Branching on symmetry in a 2-RDM bound: 12 electrons in 8 orbitals of disulfur monoxide with its S2–S3 bond stretched to 4.65 Å

Disulfur monoxide (OS₂, SMILES O=S=S, with its heavy atoms numbered from the left), with its S2–S3 bond stretched from 1.91 to 4.65 Å. It lies in the xy plane. Bond lengths in Å: O–S2 1.45. We keep 12 electrons in 8 atom-centred combinations of RHF/6-31G* orbitals, and freeze the other 28. They are 1 = s(S3), 2 = p(O), 3 = pz(O), 4 = pz(S2), 5 = p(S2), 6 = p(S3), 7 = pz(S3), 8 = p′(S3).

H = Σ h_pq E_pq + ½ Σ (pq|rs)(E_pq E_rs − δ_qr E_ps), where E_pq = a_p†a_q + b_p†b_q, and a and b annihilate up and down electrons. Our bounds are for this finite model, defined by these rounded integrals, with h_pq = h_qp, (pq|rs) = (qp|rs) = (rs|pq) and all others zero. All energies are in millihartree.
h11 = −3744, h22 = −3635, h33 = −3632, h44 = −2937, h55 = −2904, h66 = −3167, h77 = −3165, h88 = −3194, h12 = 2, h15 = −2, h16 = −23, h18 = 68, h25 = −148, h26 = 1, h28 = −4, h34 = −111, h47 = −1, h56 = −1, h58 = 9, h68 = 7
(11|11) = 525, (11|22) = 99, (11|33) = 98, (11|44) = 112, (11|55) = 117, (11|66) = 475, (11|77) = 476, (11|88) = 477, (22|22) = 784, (22|33) = 710, (22|44) = 320, (22|55) = 307, (22|66) = 98, (22|77) = 98, (22|88) = 101, (33|33) = 792, (33|44) = 328, (33|55) = 300, (33|66) = 97, (33|77) = 97, (33|88) = 100, (44|44) = 494, (44|55) = 432, (44|66) = 111, (44|77) = 111, (44|88) = 114, (55|55) = 484, (55|66) = 116, (55|77) = 115, (55|88) = 120, (66|66) = 472, (66|77) = 419, (66|88) = 421, (77|77) = 472, (77|88) = 421, (88|88) = 476
(16|16) = 104, (17|17) = 104, (18|18) = 104, (23|23) = 39, (24|24) = 1, (25|25) = 5, (34|34) = 7, (35|35) = 1, (45|45) = 27, (67|67) = 26, (68|68) = 26, (78|78) = 26
(11|12) = −1, (11|25) = −1, (11|26) = −1, (11|28) = 2, (11|56) = 1, (11|58) = −2, (22|15) = 1, (22|16) = 2, (22|18) = −10, (22|25) = 10, (22|34) = −9, (22|58) = −1, (22|68) = −1, (33|15) = 1, (33|16) = 2, (33|18) = −10, (33|25) = 9, (33|34) = −11, (33|58) = −1, (33|68) = −1, (44|15) = 1, (44|16) = 6, (44|18) = −12, (44|25) = 5, (44|28) = −1, (44|34) = 4, (44|58) = −1, (44|68) = −2, (55|15) = 1, (55|16) = 6, (55|18) = −13, (55|25) = 2, (55|28) = −1, (55|34) = 1, (55|58) = −1, (55|68) = −2, (66|12) = −1, (66|25) = −1, (66|26) = −1, (66|28) = 1, (66|34) = −1, (66|56) = 1, (66|58) = −2, (77|12) = −1, (77|25) = −1, (77|28) = 1, (77|56) = 1, (77|58) = −2, (88|12) = −1, (88|25) = −1, (88|28) = 2, (88|58) = −2
(12|18) = 1, (15|18) = −1, (18|58) = −1, (23|24) = −1, (23|45) = 4, (24|35) = 1, (24|45) = 1, (25|34) = 4

We want a narrow window on the energy E of the lowest singlet. Does symmetry help more than further positivity conditions? The variational 2-RDM (two-electron reduced density matrix) lower bound, or bootstrap, is a semidefinite program. Its unknowns are the one- and two-body moments (expectation values), and it minimizes ⟨H⟩ under conditions that the true state meets. The moments that it finds, the minimizer, need not be those of any state. They can be taken real, and averaged over spin rotations and the changes of orbitals' signs that leave H unchanged. We start with the sum rules ⟨N⟩ = 12, ⟨E_pq N⟩ = 12⟨E_pq⟩ and ⟨S²⟩ = 0, and with ⟨O†O⟩ ≥ 0 for every O that removes two electrons (the P condition), adds two (Q) or moves one (G). Our plan from the start is to branch on a symmetry. In the first step we compare that with some cheap conditions, and then we set a target for the gap. At each later step we try further conditions, going on to larger ones, up to a limit, if none gains much. We shortlist them by their results, and from that list keep the cheapest that meets the target, or else the cheapest that gains at least two thirds as much as the best.

For orbital 1, say, α1 = a1†a1, β1 = b1†b1, α1′ = 1 − α1, n1 = E11, m1 = 2 − n1, q1 = n1 − 1, S1 is its spin, and z1 and s1 project on zero and single occupation. A configuration lists the number of electrons in each orbital. The upper bound comes from a trial state, here the lowest singlet eigenvector, at −23476.633. Its main configurations, with their weights rounded down, are 22121211 29.8%, 21212211 26.1%, 22211211 19.9%, 21122211 6.9%, 22121112 6.1%, 21212112 5.3%. Numbers are computed in floating point unless they are called proved. Proved bounds are rounded outwards. Unproved energies and gains can be off by 1 in their last digit, as we round them so that they add up. Working uses the printed numbers, an expectation value given without working uses the unrounded moments, and a 0 may be a small number rounded.

Step 1. P, Q and G give −23479.812, which leaves a gap of 3.179. We show a few of the moments, rounded, in units of 10⁻⁴. We mostly pick ones that differ a lot from the trial state's, or that a test below depends on.
moment | meaning | trial state | minimizer
q7 | excess electrons in pz(S3) | 0 | 445
q7q8 | excess electrons in pz(S3) times excess electrons in p′(S3) | 0 | −224
S2·S7 | spin correlation of p(O) and pz(S3) | −1987 | −1043
S4·S8 | spin correlation of pz(S2) and p′(S3) | −2298 | −1296
S5·S7 | spin correlation of p(S2) and pz(S3) | −2981 | −1636
E43 | an electron from pz(O) to pz(S2) | 4570 | 4962
E32E45 | electrons from p(O) to pz(O) and from p(S2) to pz(S2) | 0 | −213
Against the trial state, the minimizer changes the terms of H that move no electrons by +5.66. Among the others, it saves most on moving an electron from pz(O) to pz(S2) (−10.41).

To find the numbered tests, we scan thousands of simple inequalities at the minimizer, and pick a few that it breaks, favouring short ones with a large estimated gain. For contrast, we sometimes add one that it meets.

(1) X = q7 + q8 − m6, the electrons in p(S3), pz(S3) and p′(S3) less 4, takes integer values, so X² ≥ X.
⟨X⟩ = ⟨q7 + q8 − m6⟩ = 445 + 1960 − 1541 = 864
⟨X²⟩ = ⟨2 + m6 + 2 z6 − s7 − s8 − 2 m6q7 − 2 m6q8 + 2 q7q8⟩ = 20000 + 1541 + 2(0) − 9555 − 8039 − 2(154) − 2(1538) + 2(−224) = 115
⟨½X(X − 1)⟩ = ½(115) − ½(864) = −374.5, which is impossible. The trial state gives 2.3.

Erdahl's T2 condition is ⟨O†O + OO†⟩ ≥ 0 for any sum O of products of a creator followed by two annihilators. The three-body terms cancel. T2′ extends T2 by letting each of its two squares add its own single annihilators, on any of the same orbitals, to O. Three sets in braces give the orbitals for each of O's three factors. We can ask that a few orbitals have a positive reduced density matrix, with only the electron numbers and spins that the other orbitals can complete. Its higher moments are new unknowns, shared with any other condition on those orbitals.
A condition's cost is its number of Lagrange multipliers: one for an equation or inequality, and r(r + 1)/2 for each spin block with r rows, which makes 6304 for P, Q and G. Its least eigenvalue is that of its matrix at the current minimizer, in the moments' units, with a row for each distinct product of operators. Its gain is the rise in the bound when we add it and solve again. A density matrix has a row for each allowed state. Higher moments are chosen to make the least eigenvalue as large as possible, even where kept conditions share them.
To search for good orbitals for a type of condition, we estimate the gains of many choices, solve with up to three of the most promising, and list the best. Other candidates may just take the orbitals of a numbered test. In all we solve with 8 conditions, and list 5.
condition | cost | least eigenvalue | gain
(1) alone | 1 | – | 2.798
T2 on {2,5}†{3,4}{3,4} | 39 | −43 | 0.149
(1) for every choice of orbitals | 56 | – | 2.798
density matrix of {3,4,5} | 91 | −23 | 1.493
T2′ on {2,5}†{4}{3,4} | 108 | −31 | 0.081

Now consider symmetry. Every term of H changes the number of electrons in {3,4,7} by an even amount, so an eigenstate can be taken to have a definite parity there, which is that of the number of singly occupied orbitals.
{3,4,7} is even in the trial state, which requires four inequalities. The minimizer does worst on 2 − s3 − s4 − s7 ≥ 0, with ⟨2 − s3 − s4 − s7⟩ = 20000 − 4701 − 5979 − 9555 = −235, which shows that it mixes in the other parity.

We can add the density matrix of such a set with both parities, or branch: solve once with only its even states and once with only its odd ones, and take the lower of the two bounds.
orbitals | both parities | even | odd | gain
{3,4,7} | −23479.204 | −23479.168 | −23474.456 | 0.644
As planned, we branch on {3,4,7}, which gains less than the best of the conditions above, even though we put a low cap on their cost. The density matrix with both parities already gives 0.608 of that gain. Adding all of T1 instead, as defined below, would gain 0.485 at a cost of 15792. The odd branch is already above the trial state, so only the even one needs more work, and its gap is 2.535. We set a target of 0.5. From now on, a density matrix keeps only the states that can occur in that branch.

Step 2.
moment | meaning | trial state | minimizer
q7 | excess electrons in pz(S3) | 0 | 433
q5q7 | excess electrons in p(S2) times excess electrons in pz(S3) | 0 | 305
S3·S8 | spin correlation of pz(O) and p′(S3) | −1830 | −781
S5·S7 | spin correlation of p(S2) and pz(S3) | −2981 | −1420
E43 | an electron from pz(O) to pz(S2) | 4570 | 4739

(2) X = m2 + q7 − q5 takes integer values, so X² ≥ X.
⟨X⟩ = ⟨m2 + q7 − q5⟩ = 4071 + 433 − 3702 = 802
⟨X²⟩ = ⟨2 + m2 + 2 z2 − s5 − s7 − 2 m2q5 + 2 m2q7 − 2 q5q7⟩ = 20000 + 4071 + 2(39) − 6264 − 9567 − 2(3721) + 2(−82) − 2(305) = 102
⟨½X(X − 1)⟩ = ½(102) − ½(802) = −350, which is impossible. The trial state gives 2.7.

(3) Let T = S3 + S4 + S7, the spin of pz(O), pz(S2) and pz(S3), and X = s3 + s4 + s7 − 2. If all are singly occupied, X = 1 and a spin is left over, so T² ≥ ¾. Otherwise X ≤ 0. So T² ≥ ¾X.
⟨T² − ¾X⟩ = ⟨3/2 + 2 S3·S4 + 2 S3·S7 + 2 S4·S7⟩ = 15000 + 2(−279) + 2(−3037) + 2(−3988) = 392, so it holds. The trial state gives 4942.

(4) X = α7 + β7 + α8 + β8 − α6′ − 2 takes integer values, so X(X − 1) ≥ 0.
⟨½X(X − 1)⟩ = ⟨3 + 3 α6′ − 2 α7 − 2 β7 − 2 α8 − 2 β8 − α6′α7 − α6′β7 − α6′α8 − α6′β8 + α7β7 + α7α8 + β7α8 + α7β8 + β7β8 + α8β8⟩ = 30000 + 3(787) − 2(5216) − 2(5216) − 2(5972) − 2(5972) − 320 − 553 − 775 − 780 + 433 + 3658 + 2423 + 2423 + 3658 + 1944 = −280, which is impossible. The trial state gives 1.7.

T1 is like T2, but for products of three annihilators. Braces limit O to some orbitals. Doublet or quartet limits O to that spin.
We solve with 14 conditions, and list 9.
condition | cost | least eigenvalue | gain
T2 on {2}†{7}{7} | 1 | −41 | 0.109
(4) alone | 1 | – | 1.597
(2) alone | 1 | – | 0.656
doublet T1 on {7}{3,4}{6,8} | 36 | −507 | 0.026
T1 on {1,2,3} | 37 | 3895 | 0.000
T2 on {2,7} | 39 | −41 | 0.109
(1) for every choice of orbitals | 56 | – | 2.163
density matrix of {2,5,7} | 80 | −11 | 0.668
quartet T2 on {2,5,7,8} | 300 | −309 | 0.020
We keep (1) for every choice of orbitals, and the gap falls to 0.372.

That meets the target. Without branching, the same addition and the density matrix of {3,4,7} with both parities would leave 0.375. For comparison, the even branch would leave 2.441 with all of T1 at a cost of 15792, or 0.759 with all of T2′ at a cost of 164856.

For the conditions that we kept, the Lagrange multipliers write H as a constant plus terms with nonnegative expectation values (a sum-of-squares certificate, too long to print). Rounding them and the trial state, checking in exact arithmetic and rounding the result outwards proves that the odd branch is at least −23474.457, and that −23477.005 ≤ E ≤ −23476.633.
Evaluating the certificate in the trial state shows where the remaining gap is, rounded so as to add up: 0.104 in Q, 0.223 in G, 0.001 in the density matrix of {3,4,7} and 0.044 in (1) for every choice of orbitals. The other condition has under 0.001.